Ground state of 4 logarithmic charges on the real line beside 1 fixed charge

4 classical unit charges move on the real line, with the pair energy −ln|x − x′|. Each also has the energy U(x) = x²/2 − (1/2)x − ln|x|, from a displaced harmonic trap and a charge 1 fixed at 0. Find the lowest energy E₀, and how many charges lie on each side of 0.

Bounds, including the cost of any other n, are rounded outwards (lower ones down, upper ones up). Gaps come from the printed bounds.

With the order fixed, and the number n of charges left of 0, every term is convex, so the energy lies above its tangent plane and a stationary point is that sector's minimum. Following Stieltjes, let y = Π(x − x_i). The force on x_i from the other mobile charges is y″/(2y′), and must equal U′ = x − 1/2 − 1/x. So xy″ + (−2x² + x + 2)y′ vanishes at all 4 zeros of y, and is a multiple of y. The leading power fixes the factor as −8x + λ, with λ still free.

Moving −8xy to the left leaves a tridiagonal eigenvalue problem for λ:
1 ↦ 8x
x ↦ 6x² + x + 2
x² ↦ 4x³ + 2x² + 6x
x³ ↦ 2x⁴ + 3x³ + 12x²
x⁴ ↦ 4x⁴ + 20x³
The leading minors of λ minus this matrix, by the three-term recursion, are
λ
λ² − λ − 16
λ³ − 3λ² − 50λ + 32
λ⁴ − 6λ³ − 89λ² + 230λ + 672
λ⁵ − 10λ⁴ − 105λ³ + 706λ² + 1752λ − 3968

The last has 5 real roots. Each gives a y with a different n, as isolating its zeros in interval arithmetic shows, so every sector is covered. Σx and E use the unrounded zeros.
λ | Σx | zeros | n | E, at least
−8.503 | 6.252 | 0.407, 1.088, 1.897, 2.86 | 0 | 1.3269
−3.269 | 3.634 | −1.331, 0.722, 1.61, 2.633 | 1 | −1.039630
1.549 | 1.226 | −1.694, −0.713, 1.255, 2.379 | 2 | −0.9792
6.94 | −1.47 | −1.988, −1.085, −0.393, 1.996 | 3 | 1.4679
13.283 | −4.642 | −2.26, −1.404, −0.735, −0.242 | 4 | 6.7217
Each sector attains its E, so −1.039630 ≤ E₀ ≤ −1.039629, with n = 1. Any other n costs at least 0.060 more. For n = 1, y ≈ x⁴ − 3.634x³ + 0.6954x² + 6.658x − 4.074.

Cluster bounds, for comparison. Averaging over all subsets of m charges, E is 12/(m(m − 1)) times the mean energy of a subset in the weaker field tU, with t = (m − 1)/3. The same equation gives a subset's minimum. The last column is the gap per pair, relative to the unit coupling.
m | t | best positions | minimum | factor | lower bound | gap
2 | 1/3 | −1.243, 1.951 | −0.68266 | 6 | −4.096 | 51%
3 | 2/3 | −1.309, 1.028, 2.407 | −1.12041 | 2 | −2.241 | 20%